# Turning a rounded numerical certificate into a proof: one S–S σ bond and one lone pair of S₄ as a regular tetrahedron with edges of 1.95 Å

S₄, as a regular tetrahedron with edges of 1.95 Å. We keep 4 electrons in 3 localized RHF/6-31G* orbitals, and freeze the other 60. Filled in the mean field: 1 = σ(S1–S2), 2 = p(S1). Empty: 3 = σ*(S1–S2).

H = Σ h_pq E_pq + ½ Σ (pq|rs) (E_pq E_rs − δ_qr E_ps), where E_pq = a†_p↑ a_q↑ + a†_p↓ a_q↓. It is defined by these rounded integrals, in units of 10 millihartree, with h_pq = h_qp and (pq|rs) = (qp|rs) = (rs|pq). Any others are zero.
h11 = −209, h22 = −167, h33 = −132, h13 = −15, h23 = 1
(11|11) = 56, (11|22) = 38, (11|33) = 44, (22|22) = 48, (22|33) = 35, (33|33) = 40
(12|12) = 2, (13|13) = 10, (23|23) = 2
(11|23) = −1, (22|12) = −1, (22|13) = 8
(12|23) = 2

Proved bounds are rounded outwards, and the gaps between them come from the printed numbers. Means, estimates and other approximate numbers below are rounded one at a time, so a list of them can miss its exact total in the last digit, and one that shows as zero may just be small.

Let E be the lowest energy of 4 electrons with total spin 0. A numerical solver can find a sum of squares that nearly equals H − L, but its output is inexact, so it proves nothing as it stands. The aim is to repair it while giving up as little of L as possible. We keep very few digits here, so that the cost of each step shows.

## A trial state

H is small enough to diagonalize numerically, so we use the ground state and its energy to choose a short trial state, allowing up to nine configurations and 30 determinants in all. For an upper bound, mix these configurations, where |2↑↓⟩ means a†_1↑ a†_1↓ a†_2↑ a†_3↓ acting on the vacuum, and so on:
φ1 = |220⟩
φ2 = |022⟩
φ3 = |2↑↓⟩ − |2↓↑⟩
φ4 = |202⟩
The determinant |220⟩ has the energy −2·209 − 2·167 + 56 + 48 + 4·38 − 2·2 = −500. By the Slater–Condon rules, the lower triangle of ⟨φi|H + 500|φj⟩ is
φ1: 0
φ2: 10, 126
φ3: −2, 0, 56
φ4: 2, 2, −2, 70
Take ψ = 50 φ1 − 4 φ2 + 2 φ3 − φ4. Then ⟨ψ|H + 500|ψ⟩ = −2266 and ⟨ψ|ψ⟩ = 2525, so E ≤ −500 − 2266/2525 ≤ −500.89.

## The solver's answer

Let e_pqrs = E_pq E_rs − δ_qr E_ps, n_p = E_pp and T_pq = E_pq + E_qp, with numbers in place of subscripts, as in e1123, let N count the electrons, and let S² be the square of their total spin. P_pp = a_p↓ a_p↑ and P_pq = a_q↓ a_p↑ + a_p↓ a_q↑ remove singlet pairs. R_pq = (√2 a_q↑ a_p↑, a_q↓ a_p↑ + a_q↑ a_p↓, √2 a_q↓ a_p↓) removes a triplet pair. S_pq = ½ a_p† σ a_q, with σ the Pauli matrices, is a spin vector. Products of vectors are summed over their components. We give the solver a small penalty, refined over three runs, that favours using fewer operators. The solver says that H − L ≈ Σ G_XY X†Y + Z, with L = −500.93, where
Z = (N − 4)(−102.4 + 30.2 n1 + 14 n2 + 24.2 n3 − 0.2 T12 + 4 T13 − 0.4 T23) + 5.2 S²
vanishes on the states in question. G should be positive semidefinite, which would make the first part a sum of squares. It has these blocks, shown by their lower triangles.

Block 1:
P11†: 3.5
P22†: 9.8, 28
P33†: 0.6, 1.6, 0.1
P12†: −0.2, −0.5, 0, 0
P13†: 0.5, 1.4, 0.1, 0, 0.1
P23†: 0.2, 0.6, 0, 0, 0, 0

Block 2:
R12†: 0.1
R13†: −0.7, 9.9
R23†: 0, 0.2, 0

Block 3:
n1: 0.2
E12: −0.1, 0.8
E13: −2.3, −1.3, 34
E21: 0.4, −2.5, 1.3, 7.9
n2: −0.1, 0.1, 1.8, −0.4, 0.1
E23: −0.1, 0.1, 0.5, 0, −0.1, 7.2
E31: −0.2, −0.2, 2.7, 0.4, 0.1, 0, 0.2
E32: 0, 0, −0.1, 0, 0, 0.2, 0, 0
n3: 0.1, 0.1, −1.2, −0.1, −0.1, 0.2, −0.1, 0, 0

Block 4:
S11: 0.3
S12: −0.1, 0.6
S13: 3, −0.7, 35.2
S21: 0, 1.9, 1.6, 6.3
S22: −0.3, 0.1, −2.9, −0.1, 0.2
S23: 0, −0.8, −0.4, −2.7, 0, 1.2
S31: −0.2, 0.1, −2.7, 0.1, 0.2, −0.1, 0.2
S32: 0, 0, −0.1, 0.1, 0, 0, 0, 0
S33: 0.3, 0.1, 4, 0.7, −0.3, −0.3, −0.3, 0, 0.5

## What is wrong with it

First, the identity isn't exact. To find the error ε = H − L − Z − Σ G X†Y, put everything in normal order, using
P_pr†P_qs = e_pqrs + e_psrq, halved for each P with two equal indices
R_pr†R_qs = e_pqrs − e_psrq
E_qp†E_rs = e_pqrs + δ_qr E_ps
S_qp†S_rs = ¾ δ_qr E_ps − ¼ e_pqrs − ½ e_psrq
The adjoints of P and R give the same two-electron terms, along with one-electron terms and constants from their commutators. An operator and its adjoint have the same mean in a real state, so we count them together. For example, here are a few coefficients in H, less those in Z and in each block that has them:
e1122: 38 − 41.6 − 0.1 + 0.2 + 3.3 = −0.2
e1133: 44 − 51.8 − 0.1 − 9.9 − 0.2 + 17.85 = −0.15
e1221: 2 + 5.2 + 0.1 − 8.7 + 1.425 = 0.025
e1331: 10 + 5.2 − 0.1 + 9.9 − 34.2 + 9.15 = −0.05
e2222: 24 − 10.1 − 14 − 0.1 + 0.15 = −0.05
Altogether,
ε = −0.47 + 0.3 E11 − 0.1 E12 + 0.3 E22 + 0.45 E23 + 0.125 E33 − 0.025 e1111 + 0.05 e1112 + 0.2 e1113 − 0.2 e1122 − 0.2 e1123 − 0.15 e1133 + 0.05 e1212 − 0.05 e1213 + 0.025 e1221 − 0.05 e1223 + 0.1 e1231 − 0.05 e1232 − 0.05 e1313 + 0.15 e1322 − 0.1 e1323 − 0.05 e1331 − 0.05 e1333 − 0.05 e2222 − 0.2 e2223 + 0.05 e2233 − 0.05 e2333 + 0.025 e3333

Second, an optimal G has eigenvalues at zero, and rounding pushes some of them below it. The blocks' lowest eigenvalues, rounded down and checked exactly, are −0.067, −0.008, −0.123 and −0.091.

## The crudest repair

The mean of each E is at most 2 in size, and that of each e at most 4. Adding up the sizes of the coefficients gives ε ≥ −0.47 − 2·1.275 − 4·1.925 = −10.72. A block whose lowest eigenvalue is −η is at least −η Σ X†X, and each X†X is at most its largest eigenvalue:
block 1: Σ X†X ≤ 1 + 1 + 1 + 2 + 2 + 2 = 9
block 2: Σ X†X ≤ 6 + 6 + 6 = 18
block 3: Σ X†X ≤ 4 + 2 + 2 + 2 + 4 + 2 + 2 + 2 + 4 = 24
block 4: Σ X†X ≤ 0.75 + 1.5 + 1.5 + 1.5 + 0.75 + 1.5 + 1.5 + 1.5 + 0.75 = 11.25
So E ≥ −500.93 − 10.72 − 9·0.067 − 18·0.008 − 24·0.123 − 11.25·0.091 = −516.37275.

## Using the number of pairs

That allows every term of ε to be as bad as the limits of 2 and 4 permit, all at once, although its mean in ψ is only about −0.28. A better way is to treat ε like a Hamiltonian. For a fixed number of particles it is a constant plus a sum over pairs, with its one-particle part shared among each particle's partners. So it is at least that constant, plus the number of singlet pairs times the lowest singlet eigenvalue of that two-particle matrix, and the same for triplets. Here the electrons form 3 singlet and 3 triplet pairs, and the 2 holes 1 and 0. With the eigenvalues rounded down,
by electrons, ε ≥ −0.47 − 3·0.144 − 3·0.104 = −1.214
by holes, ε ≥ −0.27 − 0.38 = −0.65

The same method applies to the sum of the terms −η Σ X†X, whose mean in ψ is about −1.82. By electrons, it is at least −0.747 − 3·0.46 + 3·0.059 = −1.95. By holes, it is at least −1.476 − 0.407 = −1.883. So E ≥ −500.93 − 0.65 − 1.883 = −503.463.

## Letting the pair blocks absorb the errors

An error only matters in the directions where G is nearly zero. Elsewhere G can absorb it for nothing. The blocks of P and R are themselves a two-particle matrix for electrons, and those of their adjoints are one for holes. So add ε, and the terms −η Σ X†X of all the other blocks, to one of these before taking its lowest eigenvalues.
With blocks 1 and 2, by holes, the sum is at least −1.746 − 0.553 = −2.299.
So E ≥ −500.93 − 2.299 = −503.229.

## Raising only the cheap diagonal entries

Adding η to every diagonal entry of a block costs η times the mean of Σ X†X. It may be cheaper to raise only the entries that its negative directions need, and among those to prefer an X†X with a small mean in ψ.
In block 3 the means are about 3.97, 0.01, 0.01, 0.00, 3.99, 0.01, 1.98, 1.99 and 0.03. Adding 0.07 for n1, 0.37 for E12, 0.09 for n2, 0.05 for E31, 0.03 for E32 and 0.34 for n3 makes it positive.
In block 4 the means are about 0.00, 0.01, 0.01, 0.00, 0.00, 0.00, 1.49, 1.49 and 0.00. Adding 0.13 for S11, 0.22 for S12, 0.1 for S22, 0.12 for S23, 0.04 for S31, 0.04 for S32 and 0.06 for S33 makes it positive.
With these in place of the terms in η, the sum by holes is at least −2.27 − 0.217 = −2.487. So E ≥ −500.93 − 2.487 = −503.417.

## Writing out the squares instead

Another way to make a block positive is to write it as explicit squares. Complete the square on its largest diagonal entry, round the coefficients, and repeat until only rounding errors are left. Squares are positive however they are rounded, and what is left of the block joins ε.
block 3: 34|E13 − 0.07 n1 − 0.04 E12 + 0.04 E21 + 0.05 n2 + 0.01 E23 + 0.08 E31 − 0.04 n3|² + 7.85|E21 + 0.06 n1 − 0.31 E12 − 0.06 n2 + 0.04 E31 − 0.01 n3|² + 7.2|E23 − 0.01 n1 + 0.02 E12 − 0.02 n2 + 0.03 E32 + 0.03 n3|²
block 4: 35.2|S13 + 0.09 S11 − 0.02 S12 + 0.05 S21 − 0.08 S22 − 0.01 S23 − 0.08 S31 + 0.11 S33|² + 6.21|S21 − 0.03 S11 + 0.31 S12 + 0.01 S22 − 0.43 S23 + 0.04 S31 + 0.02 S32 + 0.08 S33|²
With no terms in η, the sum by holes is then at least −0.36274 − 0.738 = −1.10074. So E ≥ −500.93 − 1.10074 = −502.03074.

## What each repair costs

| repair | loss from L, in millihartree |
| --- | --- |
| adding up the sizes | 154 |
| counting pairs | 25.3 |
| absorbing the errors | 23.0 |
| raising only the cheap entries | 24.9 |
| writing out the squares | 11.0 |

## Result

So, rounding outwards, −502.04 ≤ E ≤ −500.89 is proved for this Hamiltonian. The window is 1.15 wide (about 12 millihartree). Diagonalizing in floating point gives E ≈ −500.93, which isn't part of the proof.

# The same method for one S–S σ bond and one lone pair of S₄ as a regular tetrahedron with edges of 2.65 Å

S₄, as a regular tetrahedron with edges of 2.65 Å. We keep 4 electrons in 3 localized RHF/6-31G* orbitals, and freeze the other 60. Filled in the mean field: 1 = σ(S1–S2), 2 = p(S1). Empty: 3 = σ*(S1–S2).

H = Σ h_pq E_pq + ½ Σ (pq|rs) (E_pq E_rs − δ_qr E_ps), where E_pq = a†_p↑ a_q↑ + a†_p↓ a_q↓. It is defined by these rounded integrals, in units of 10 millihartree, with h_pq = h_qp and (pq|rs) = (qp|rs) = (rs|pq). Any others are zero.
h11 = −148, h22 = −153, h33 = −126, h12 = 1, h13 = −20
(11|11) = 38, (11|22) = 32, (11|33) = 36, (22|22) = 48, (22|33) = 32, (33|33) = 36
(12|12) = 1, (13|13) = 12, (23|23) = 1
(22|13) = 11
(12|23) = 1

Let E be the lowest energy of 4 electrons with total spin 0.

## A trial state

H is small enough to diagonalize numerically, so we use the ground state and its energy to choose a short trial state, allowing up to nine configurations and 30 determinants in all. For an upper bound, mix these configurations, where |↑2↓⟩ means a†_1↑ a†_2↑ a†_2↓ a†_3↓ acting on the vacuum, and so on:
φ1 = |220⟩
φ2 = |022⟩
φ3 = |↑2↓⟩ − |↓2↑⟩
The determinant |220⟩ has the energy −2·148 − 2·153 + 38 + 48 + 4·32 − 2·1 = −390. By the Slater–Condon rules, the lower triangle of ⟨φi|H + 390|φj⟩ is
φ1: 0
φ2: 12, 42
φ3: 2, 2, 64
Take ψ = 50 φ1 − 13 φ2 − φ3. Then ⟨ψ|H + 390|ψ⟩ = −8586 and ⟨ψ|ψ⟩ = 2671, so E ≤ −390 − 8586/2671 ≤ −393.21.

## The solver's answer

The solver says that H − L ≈ Σ G_XY X†Y + Z, with L = −393.24, where
Z = (N − 4)(−86.5 + 16 n1 + 19.9 n2 + 15.3 n3 + 0.1 T12 + 3.3 T13 − 0.1 T23) − 2.9 S²
vanishes on the states in question. G should be positive semidefinite, which would make the first part a sum of squares. It has these blocks, shown by their lower triangles.

Block 1:
P11†: 1.8
P22†: 2.5, 3.3
P33†: 0.5, 0.7, 0.2
P13†: 0.3, 0.5, 0.1, 0.1

Block 2:
R12†: 0.2
R13†: 0, 6.3
R23†: −0.3, −0.3, 0.4

Block 3:
n1: 0.3
E12: 0, 0
E13: −2.1, −0.1, 16.2
E21: −0.2, −0.1, 1, 0.9
n2: −0.3, 0, 2.4, 0.2, 0.4
E23: 0.1, 0.1, −0.4, −0.8, −0.1, 0.7
E31: −0.5, 0, 4.3, 0.3, 0.6, −0.1, 1.1
E32: 0, 0, 0.2, 0, 0, 0, 0, 0
n3: 0.3, 0, −2.7, −0.1, −0.4, 0, −0.7, 0, 0.4

Block 4:
S11: 0.5
S12: 0, 0.1
S13: 1.9, 0.3, 7.2
S21: −0.1, 0.9, 1.4, 9.7
S22: 0.1, 0, 0.6, 0.3, 0
S23: 0.2, −0.8, −0.7, −9.1, −0.3, 8.5
S31: −0.5, −0.1, −2, −0.4, −0.2, 0.2, 0.5
S32: 0, 0, −0.1, 0.2, 0, −0.2, 0, 0
S33: 0, 0, 0, 0.1, 0, −0.1, 0, 0, 0

## What is wrong with it

First, the identity isn't exact.
For example, here are a few coefficients in H, less those in Z and in each block that has them:
e1133: 36 − 32.75 − 0.1 − 6.3 − 0.6 + 3.85 = 0.1
e1322: 22 − 6.6 − 0.6 − 6 − 8.9 = −0.1
e1331: 12 − 2.9 − 0.1 + 6.3 − 17.3 + 1.925 = −0.075
e2222: 24 − 22.075 − 1.65 − 0.4 = −0.125
e2332: 1 − 2.9 + 0.4 − 0.7 + 2.125 = −0.075
Altogether,
ε = 0.34 − 0.25 E11 − 0.05 E12 + 0.4 E13 − 0.2 E23 − 0.1 E33 + 0.05 e1112 + 0.1 e1113 + 0.1 e1133 + 0.05 e1212 − 0.05 e1213 − 0.05 e1221 − 0.15 e1222 + 0.05 e1223 − 0.25 e1231 − 0.1 e1232 − 0.05 e1233 − 0.1 e1313 − 0.1 e1322 − 0.05 e1323 − 0.075 e1331 − 0.05 e1332 − 0.125 e2222 − 0.05 e2223 − 0.075 e2332 + 0.05 e2333 + 0.025 e3333

Second, an optimal G has eigenvalues at zero, and rounding pushes some of them below it. The blocks' lowest eigenvalues, rounded down and checked exactly, are −0.089, −0.022, −0.144 and −0.147.

## The crudest repair

Adding up the sizes of the coefficients gives ε ≥ 0.34 − 2·1 − 4·1.7 = −8.46. A block whose lowest eigenvalue is −η is at least −η Σ X†X, and each X†X is at most its largest eigenvalue:
block 1: Σ X†X ≤ 1 + 1 + 1 + 2 = 5
block 2: Σ X†X ≤ 6 + 6 + 6 = 18
block 3: Σ X†X ≤ 4 + 2 + 2 + 2 + 4 + 2 + 2 + 2 + 4 = 24
block 4: Σ X†X ≤ 0.75 + 1.5 + 1.5 + 1.5 + 0.75 + 1.5 + 1.5 + 1.5 + 0.75 = 11.25
So E ≥ −393.24 − 8.46 − 5·0.089 − 18·0.022 − 24·0.144 − 11.25·0.147 = −407.65075.

## Using the number of pairs

That allows every term of ε to be as bad as the limits of 2 and 4 permit, all at once, although its mean in ψ is only about −0.24. A better way is to treat ε like a Hamiltonian. Here the electrons form 3 singlet and 3 triplet pairs, and the 2 holes 1 and 0. With the eigenvalues rounded down,
by electrons, ε ≥ 0.34 − 3·0.474 − 3·0.091 = −1.355
by holes, ε ≥ 0.24 − 0.697 = −0.457

The same method applies to the sum of the terms −η Σ X†X, whose mean in ψ is about −2.26. By electrons, it is at least −0.841 − 3·0.548 − 3·0.014 = −2.527. By holes, it is at least −1.728 − 0.619 = −2.347. So E ≥ −393.24 − 0.457 − 2.347 = −396.044.

## Letting the pair blocks absorb the errors

The blocks of P and R are themselves a two-particle matrix for electrons, and those of their adjoints are one for holes. So add ε, and the terms −η Σ X†X of all the other blocks, to one of these before taking its lowest eigenvalues.
With blocks 1 and 2, by holes, the sum is at least −1.488 − 1.026 = −2.514.
So E ≥ −393.24 − 2.514 = −395.754.

## Raising only the cheap diagonal entries

In block 3 the means are about 3.74, 0.13, 0.13, 0.00, 4.00, 0.00, 1.87, 1.87 and 0.25. Adding 0.13 for E12, 1.57 for E13, 0.27 for E21, 0.02 for E31, 0.08 for E32 and 0.07 for n3 makes it positive.
In block 4 the means are about 0.00, 0.10, 0.09, 0.00, 0.00, 0.00, 1.40, 1.40 and 0.00. Adding 0.21 for S11, 0.08 for S12, 0.03 for S21, 0.21 for S22, 0.15 for S23, 0.11 for S31, 0.05 for S32 and 0.03 for S33 makes it positive.
With these in place of the terms in η, the sum by holes is at least −0.04 − 3.714 = −3.754. So E ≥ −393.24 − 3.754 = −396.994.

## Writing out the squares instead

block 3: 16.2|E13 − 0.13 n1 − 0.01 E12 + 0.06 E21 + 0.15 n2 − 0.02 E23 + 0.27 E31 + 0.01 E32 − 0.17 n3|² + 0.84|E21 − 0.09 n1 − 0.11 E12 + 0.06 n2 − 0.93 E23 + 0.04 E31 − 0.01 E32 + 0.08 n3|²
block 4: 9.7|S21 − 0.01 S11 + 0.09 S12 + 0.14 S13 + 0.03 S22 − 0.94 S23 − 0.04 S31 + 0.02 S32 + 0.01 S33|² + 7.01|S13 + 0.27 S11 + 0.03 S12 + 0.08 S22 + 0.08 S23 − 0.28 S31 − 0.02 S32|²
With no terms in η, the sum by holes is then at least −0.0264 − 0.608 = −0.6344. So E ≥ −393.24 − 0.6344 = −393.8744.

## What each repair costs

| repair | loss from L, in millihartree |
| --- | --- |
| adding up the sizes | 144 |
| counting pairs | 28.0 |
| absorbing the errors | 25.1 |
| raising only the cheap entries | 37.5 |
| writing out the squares | 6.34 |

## Result

So, rounding outwards, −393.88 ≤ E ≤ −393.21 is proved for this Hamiltonian. The window is 0.67 wide (about 6.7 millihartree). Diagonalizing in floating point gives E ≈ −393.24, which isn't part of the proof.

# The same method for the π electrons of formamidine with the three bonds at N1 in one plane

Formamidine (CH₄N₂, SMILES NC=N, with its heavy atoms numbered from the left), with the three bonds at N1 in one plane. Bond lengths in Å: C–N3 1.26. We keep 4 electrons in 3 localized RHF/cc-pVDZ orbitals, and freeze the other 20. Filled in the mean field: 1 = p(N1), 2 = π(C–N3). Empty: 3 = π*(C–N3).

H = Σ h_pq E_pq + ½ Σ (pq|rs) (E_pq E_rs − δ_qr E_ps), where E_pq = a†_p↑ a_q↑ + a†_p↓ a_q↓. It is defined by these rounded integrals, in units of 5 millihartree, with h_pq = h_qp and (pq|rs) = (qp|rs) = (rs|pq). Any others are zero.
h11 = −316, h22 = −295, h33 = −234, h12 = −16, h13 = 2, h23 = −9
(11|11) = 121, (11|22) = 53, (11|33) = 69, (22|22) = 105, (22|33) = 97, (33|33) = 103
(12|12) = 2, (13|13) = 10, (23|23) = 27
(11|12) = 2, (11|13) = −19, (11|23) = 11, (22|12) = −2, (22|13) = 12, (22|23) = −12, (33|12) = 2, (33|13) = 9, (33|23) = 3
(12|13) = 1, (12|23) = 7, (13|23) = −1

Let E be the lowest energy of 4 electrons with total spin 0.

## A trial state

H is small enough to diagonalize numerically, so we use the ground state and its energy to choose a short trial state, allowing up to nine configurations and 30 determinants in all. For an upper bound, mix these configurations, where |2↑↓⟩ means a†_1↑ a†_1↓ a†_2↑ a†_3↓ acting on the vacuum, and so on:
φ1 = |220⟩
φ2 = |202⟩
φ3 = |022⟩
φ4 = |2↑↓⟩ − |2↓↑⟩
φ5 = |↑↓2⟩ − |↓↑2⟩
The determinant |220⟩ has the energy −2·316 − 2·295 + 121 + 105 + 4·53 − 2·2 = −788. By the Slater–Condon rules, the lower triangle of ⟨φi|H + 788|φj⟩ is
φ1: 0
φ2: 27, 168
φ3: 10, 2, 272
φ4: 0, 30, −2, 208
φ5: 2, −18, −26, 20, 324
Take ψ = 50 φ1 − 8 φ2 − 2 φ3 + φ4 − φ5. Then ⟨ψ|H + 788|ψ⟩ = −12268 and ⟨ψ|ψ⟩ = 2572, so E ≤ −788 − 12268/2572 ≤ −792.76.

## The solver's answer

The solver says that H − L ≈ Σ G_XY X†Y + Z, with L = −792.78, where
Z = (N − 4)(−167 + 15.7 n1 + 64.1 n2 + 61.1 n3 + 5.3 T12 + 8.6 T13 − 3.7 T23) + 10.8 S²
vanishes on the states in question. G should be positive semidefinite, which would make the first part a sum of squares. It has these blocks, shown by their lower triangles.

Block 1:
P11†: 105.6
P22†: 22.4, 4.7
P33†: 7.6, 1.6, 0.6
P12†: −3.5, −0.7, −0.3, 0.1
P13†: −26.8, −5.7, −1.9, 0.9, 6.8
P23†: −2.4, −0.5, −0.2, 0.1, 0.6, 0.1

Block 2:
n1: 0.2
E12: −2.1, 21.4
E13: 0.5, −6.2, 18.4
E21: 0.5, −4.5, 1.3, 1
n2: −0.3, 2.2, −0.6, −0.5, 0.3
E23: 1.1, −4.1, 3.9, 1.6, −2.3, 47.6
E31: 0, −0.3, 0.6, 0, 0, −0.7, 0
E32: 0.2, −0.5, 0.3, 0.2, −0.4, 7.6, −0.1, 1.2
n3: 0, −0.4, 0.2, 0.1, −0.1, 0.6, 0, 0.1, 0

Block 3:
S11: 0.2
S12: −2.2, 41.8
S13: 1.8, −24.9, 18.7
S21: −0.3, 7.5, −3.8, 1.5
S22: −1.1, 10, −10.8, 1, 8.3
S23: −0.2, −22.9, 2.4, −6, 8.3, 44.9
S31: −0.1, 0.7, −0.7, 0.1, 0.6, 0.6, 0
S32: 0.1, 3.2, −0.2, 0.9, −1.4, −6.8, −0.1, 1
S33: −0.2, 7.9, −2.8, 1.7, −0.4, −9.7, 0, 1.4, 2.4

## What is wrong with it

First, the identity isn't exact.
For example, here are a few coefficients in H, less those in Z and in each block that has them:
e1111: 60.5 − 7.6 − 52.8 − 0.2 + 0.15 = 0.05
e1113: −38 − 17.2 + 53.6 − 1 + 2.55 = −0.05
e1233: 4 − 10.6 − 1.2 + 0.6 + 7.1 = −0.1
e2233: 97 − 119.8 − 0.1 + 0.2 + 22.75 = 0.05
e2333: 6 + 7.4 + 0.4 − 1.4 − 12.45 = −0.05
Altogether,
ε = −0.12 + 0.025 E11 − 0.05 E12 + 0.5 E13 − 0.125 E22 − 0.2 E23 + 0.2 E33 + 0.05 e1111 − 0.15 e1112 − 0.05 e1113 + 0.2 e1122 + 0.15 e1123 + 0.05 e1133 − 0.15 e1212 + 0.15 e1213 + 0.025 e1221 − 0.1 e1222 + 0.1 e1231 + 0.2 e1232 − 0.1 e1233 + 0.15 e1313 − 0.1 e1322 + 0.075 e1331 − 0.05 e1332 + 0.075 e2222 + 0.15 e2223 + 0.05 e2233 − 0.025 e2332 − 0.05 e2333

Second, an optimal G has eigenvalues at zero, and rounding pushes some of them below it. The blocks' lowest eigenvalues, rounded down and checked exactly, are −0.089, −0.114 and −0.13.

## The crudest repair

Adding up the sizes of the coefficients gives ε ≥ −0.12 − 2·1.1 − 4·2.2 = −11.12. A block whose lowest eigenvalue is −η is at least −η Σ X†X, and each X†X is at most its largest eigenvalue:
block 1: Σ X†X ≤ 1 + 1 + 1 + 2 + 2 + 2 = 9
block 2: Σ X†X ≤ 4 + 2 + 2 + 2 + 4 + 2 + 2 + 2 + 4 = 24
block 3: Σ X†X ≤ 0.75 + 1.5 + 1.5 + 1.5 + 0.75 + 1.5 + 1.5 + 1.5 + 0.75 = 11.25
So E ≥ −792.78 − 11.12 − 9·0.089 − 24·0.114 − 11.25·0.13 = −808.8995.

## Using the number of pairs

That allows every term of ε to be as bad as the limits of 2 and 4 permit, all at once, although its mean in ψ is only about 0.66. A better way is to treat ε like a Hamiltonian. Here the electrons form 3 singlet and 3 triplet pairs, and the 2 holes 1 and 0. With the eigenvalues rounded down,
by electrons, ε ≥ −0.12 − 3·0.282 + 3·0.028 = −0.882
by holes, ε ≥ 1.38 − 1.413 = −0.033

The same method applies to the sum of the terms −η Σ X†X, whose mean in ψ is about −1.85. By electrons, it is at least −0.801 − 3·0.456 + 3·0.048 = −2.025. By holes, it is at least −1.368 − 0.568 = −1.936. So E ≥ −792.78 − 0.033 − 1.936 = −794.749.

## Letting the pair blocks absorb the errors

The blocks of P and R are themselves a two-particle matrix for electrons, and those of their adjoints are one for holes. So add ε, and the terms −η Σ X†X of all the other blocks, to one of these before taking its lowest eigenvalues.
With block 1, by holes, the sum is at least 0.012 − 1.583 = −1.571.
So E ≥ −792.78 − 1.571 = −794.351.

## Raising only the cheap diagonal entries

In block 2 the means are about 3.99, 0.00, 0.00, 0.05, 3.90, 0.05, 1.94, 1.95 and 0.11. Adding 0.11 for n1, 0.09 for E21, 0.07 for n2, 0.07 for E31, 0.07 for E32 and 0.36 for n3 makes it positive.
In block 3 the means are about 0.00, 0.00, 0.00, 0.04, 0.00, 0.04, 1.46, 1.46 and 0.00. Adding 0.22 for S11, 0.39 for S13, 0.01 for S21, 0.14 for S22, 0.09 for S31, 0.08 for S32 and 0.19 for S33 makes it positive.
With these in place of the terms in η, the sum by holes is at least −0.78 − 1.225 = −2.005. So E ≥ −792.78 − 2.005 = −794.785.

## Writing out the squares instead

block 2: 47.6|E23 + 0.02 n1 − 0.09 E12 + 0.08 E13 + 0.03 E21 − 0.05 n2 − 0.01 E31 + 0.16 E32 + 0.01 n3|² + 21|E12 − 0.1 n1 − 0.28 E13 − 0.21 E21 + 0.09 n2 − 0.02 E31 + 0.01 E32 − 0.02 n3|² + 16.4|E13 − 0.01 n1 + 0.01 n2 + 0.03 E31 − 0.02 E32|²
block 3: 44.9|S23 − 0.51 S12 + 0.05 S13 − 0.13 S21 + 0.18 S22 + 0.01 S31 − 0.15 S32 − 0.22 S33|² + 30.1|S12 − 0.07 S11 − 0.79 S13 + 0.15 S21 + 0.47 S22 + 0.03 S31 − 0.01 S32 + 0.1 S33|² + 0.2|S22 − 0.56 S11 − 0.14 S13 − 0.36 S21 + 0.48 S31 − 0.24 S32 − 0.19 S33|²
With no terms in η, the sum by holes is then at least 0.02824 − 1.565 = −1.53676. So E ≥ −792.78 − 1.53676 = −794.31676.

## What each repair costs

| repair | loss from L, in millihartree |
| --- | --- |
| adding up the sizes | 80.6 |
| counting pairs | 9.85 |
| absorbing the errors | 7.85 |
| raising only the cheap entries | 10.0 |
| writing out the squares | 7.68 |

## Result

So, rounding outwards, −794.32 ≤ E ≤ −792.76 is proved for this Hamiltonian. The window is 1.56 wide (about 7.8 millihartree). Diagonalizing in floating point gives E ≈ −792.78, which isn't part of the proof.

# The same method for one C–N π bond and one lone pair of formamidine with the three bonds at N1 each 32° out of plane

Formamidine (CH₄N₂, SMILES NC=N, with its heavy atoms numbered from the left), with the three bonds at N1 each 32° out of plane. Bond lengths in Å: C–N3 1.26. We keep 4 electrons in 3 localized RHF/cc-pVDZ orbitals, and freeze the other 20. Filled in the mean field: 1 = sp(N1), 2 = π(C–N3). Empty: 3 = π*(C–N3).

H = Σ h_pq E_pq + ½ Σ (pq|rs) (E_pq E_rs − δ_qr E_ps), where E_pq = a†_p↑ a_q↑ + a†_p↓ a_q↓. It is defined by these rounded integrals, in units of 5 millihartree, with h_pq = h_qp and (pq|rs) = (qp|rs) = (rs|pq). Any others are zero.
h11 = −355, h22 = −289, h33 = −230, h12 = −12, h13 = 7, h23 = −9
(11|11) = 143, (11|22) = 49, (11|33) = 62, (22|22) = 103, (22|33) = 98, (33|33) = 105
(12|12) = 1, (13|13) = 6, (23|23) = 28
(11|12) = 1, (11|13) = −19, (11|23) = 10, (22|12) = −2, (22|13) = 9, (22|23) = −11, (33|12) = 1, (33|13) = 7, (33|23) = 2
(12|23) = 5, (13|23) = −1

Let E be the lowest energy of 4 electrons with total spin 0.

## A trial state

H is small enough to diagonalize numerically, so we use the ground state and its energy to choose a short trial state, allowing up to nine configurations and 30 determinants in all. For an upper bound, mix these configurations, where |2↑↓⟩ means a†_1↑ a†_1↓ a†_2↑ a†_3↓ acting on the vacuum, and so on:
φ1 = |220⟩
φ2 = |202⟩
φ3 = |022⟩
φ4 = |2↑↓⟩ − |2↓↑⟩
φ5 = |↑↓2⟩ − |↓↑2⟩
The determinant |220⟩ has the energy −2·355 − 2·289 + 143 + 103 + 4·49 − 2·1 = −848. By the Slater–Condon rules, the lower triangle of ⟨φi|H + 848|φj⟩ is
φ1: 0
φ2: 28, 162
φ3: 6, 1, 354
φ4: 0, 26, 0, 206
φ5: 2, −16, −22, 12, 370
Take ψ = 100 φ1 − 17 φ2 − 2 φ3 + 2 φ4 − φ5. Then ⟨ψ|H + 848|ψ⟩ = −50952 and ⟨ψ|ψ⟩ = 10303, so E ≤ −848 − 50952/10303 ≤ −852.94.

## The solver's answer

The solver says that H − L ≈ Σ G_XY X†Y + Z, with L = −852.99, where
Z = (N − 4)(−179.6 + 18.8 n1 + 63.3 n2 + 63.2 n3 + 4.6 T12 + 6.1 T13 − 3.7 T23) + 12.7 S²
vanishes on the states in question. G should be positive semidefinite, which would make the first part a sum of squares. It has these blocks, shown by their lower triangles.

Block 1:
P11†: 124.5
P22†: 10.4, 0.9
P33†: 4.4, 0.4, 0.2
P12†: −3.5, −0.3, −0.1, 0.1
P13†: −23.4, −2, −0.8, 0.7, 4.4
P23†: −0.8, −0.1, 0, 0, 0.1, 0

Block 2:
n1: 0.1
E12: −1.1, 26.7
E13: −0.3, −7.3, 23.3
E21: 0.1, −1.8, 0.4, 0.1
n2: −0.1, 0.6, 0.6, −0.1, 0.1
E23: −0.5, 16.9, −0.3, −0.5, −0.6, 48.8
E31: 0, −0.4, 0.4, 0, 0, −0.7, 0
E32: −0.1, 2.8, −0.3, −0.1, −0.1, 8.3, −0.1, 1.4
n3: 0, −0.6, 0.8, 0, 0, 0.4, 0, 0.1, 0

Block 3:
S11: 0.1
S12: −1.1, 53.3
S13: 2, −27.6, 36.1
S21: −0.1, 3.8, −1.7, 0.3
S22: −0.2, 8.7, −4.5, 0.5, 3.6
S23: 0.5, 13.4, 7.6, 0.7, 10.5, 44.8
S31: 0, 0.7, −0.5, 0, 0.2, 0.4, 0
S32: 0, −3.1, −0.6, −0.2, −1.9, −7.4, −0.1, 1.2
S33: −0.1, −2.2, −1.2, −0.1, −2, −8.5, −0.1, 1.4, 1.6

## What is wrong with it

First, the identity isn't exact.
For example, here are a few coefficients in H, less those in Z and in each block that has them:
e1111: 71.5 − 9.275 − 62.25 − 0.1 + 0.075 = −0.05
e1122: 49 − 75.75 − 0.1 + 0.2 + 26.7 = 0.05
e1123: 20 + 7.4 − 1.4 + 1.2 − 27.35 = −0.15
e1331: 6 + 12.7 − 4.4 − 23.3 + 8.925 = −0.075
e2323: 28 − 0.4 − 16.6 − 11.1 = −0.1
Altogether,
ε = −0.01 − 0.025 E11 − 0.15 E12 − 0.1 E13 + 0.2 E22 + 0.15 E23 + 0.3 E33 − 0.05 e1111 + 0.2 e1113 + 0.05 e1122 − 0.15 e1123 − 0.05 e1133 − 0.1 e1212 + 0.1 e1213 + 0.2 e1222 − 0.1 e1223 − 0.1 e1231 + 0.2 e1232 + 0.15 e1233 + 0.05 e1313 + 0.05 e1322 − 0.1 e1323 − 0.075 e1331 + 0.05 e1332 − 0.15 e1333 − 0.125 e2222 − 0.1 e2223 − 0.15 e2233 − 0.1 e2323 − 0.25 e2333 − 0.075 e3333

Second, an optimal G has eigenvalues at zero, and rounding pushes some of them below it. The blocks' lowest eigenvalues, rounded down and checked exactly, are −0.097, −0.101 and −0.118.

## The crudest repair

Adding up the sizes of the coefficients gives ε ≥ −0.01 − 2·0.925 − 4·2.725 = −12.76. A block whose lowest eigenvalue is −η is at least −η Σ X†X, and each X†X is at most its largest eigenvalue:
block 1: Σ X†X ≤ 1 + 1 + 1 + 2 + 2 + 2 = 9
block 2: Σ X†X ≤ 4 + 2 + 2 + 2 + 4 + 2 + 2 + 2 + 4 = 24
block 3: Σ X†X ≤ 0.75 + 1.5 + 1.5 + 1.5 + 0.75 + 1.5 + 1.5 + 1.5 + 0.75 = 11.25
So E ≥ −852.99 − 12.76 − 9·0.097 − 24·0.101 − 11.25·0.118 = −870.3745.

## Using the number of pairs

That allows every term of ε to be as bad as the limits of 2 and 4 permit, all at once, although its mean in ψ is only about 0.22. A better way is to treat ε like a Hamiltonian. Here the electrons form 3 singlet and 3 triplet pairs, and the 2 holes 1 and 0. With the eigenvalues rounded down,
by electrons, ε ≥ −0.01 − 3·0.36 − 3·0.016 = −1.138
by holes, ε ≥ −0.01 − 0.214 = −0.224

The same method applies to the sum of the terms −η Σ X†X, whose mean in ψ is about −1.66. By electrons, it is at least −0.873 − 3·0.404 + 3·0.076 = −1.857. By holes, it is at least −1.212 − 0.548 = −1.76. So E ≥ −852.99 − 0.224 − 1.76 = −854.974.

## Letting the pair blocks absorb the errors

The blocks of P and R are themselves a two-particle matrix for electrons, and those of their adjoints are one for holes. So add ε, and the terms −η Σ X†X of all the other blocks, to one of these before taking its lowest eigenvalues.
With block 1, by holes, the sum is at least −1.222 − 0.368 = −1.59.
So E ≥ −852.99 − 1.59 = −854.58.

## Raising only the cheap diagonal entries

In block 2 the means are about 4.00, 0.00, 0.00, 0.06, 3.88, 0.06, 1.94, 1.94 and 0.12. Adding 0.01 for n1, 0.19 for E21, 0.04 for n2, 0.07 for E31, 0.05 for E32 and 0.19 for n3 makes it positive.
In block 3 the means are about 0.00, 0.00, 0.00, 0.04, 0.00, 0.04, 1.46, 1.46 and 0.00. Adding 0.23 for S11, 0.15 for S21, 0.15 for S22, 0.07 for S31, 0.1 for S32 and 0.06 for S33 makes it positive.
With these in place of the terms in η, the sum by holes is at least −0.97 − 0.258 = −1.228. So E ≥ −852.99 − 1.228 = −854.218.

## Writing out the squares instead

block 2: 48.8|E23 − 0.01 n1 + 0.35 E12 − 0.01 E13 − 0.01 E21 − 0.01 n2 − 0.01 E31 + 0.17 E32 + 0.01 n3|² + 23.3|E13 − 0.01 n1 − 0.31 E12 + 0.02 E21 + 0.03 n2 + 0.02 E31 − 0.01 E32 + 0.03 n3|² + 18.5|E12 − 0.05 n1 − 0.08 E21 + 0.05 n2 − 0.01 E32 − 0.03 n3|²
block 3: 53.3|S12 − 0.02 S11 − 0.52 S13 + 0.07 S21 + 0.16 S22 + 0.25 S23 + 0.01 S31 − 0.06 S32 − 0.04 S33|² + 41.5|S23 + 0.02 S11 + 0.35 S13 − 0.01 S21 + 0.2 S22 + 0.01 S31 − 0.16 S32 − 0.19 S33|² + 16.6|S13 + 0.07 S11 + 0.02 S21 − 0.18 S22 − 0.02 S31 + 0.03 S33|²
With no terms in η, the sum by holes is then at least −0.32912 − 0.715 = −1.04412. So E ≥ −852.99 − 1.04412 = −854.03412.

## What each repair costs

| repair | loss from L, in millihartree |
| --- | --- |
| adding up the sizes | 86.9 |
| counting pairs | 9.92 |
| absorbing the errors | 7.95 |
| raising only the cheap entries | 6.14 |
| writing out the squares | 5.22 |

## Result

So, rounding outwards, −854.04 ≤ E ≤ −852.94 is proved for this Hamiltonian. The window is 1.10 wide (about 5.5 millihartree). Diagonalizing in floating point gives E ≈ −852.99, which isn't part of the proof.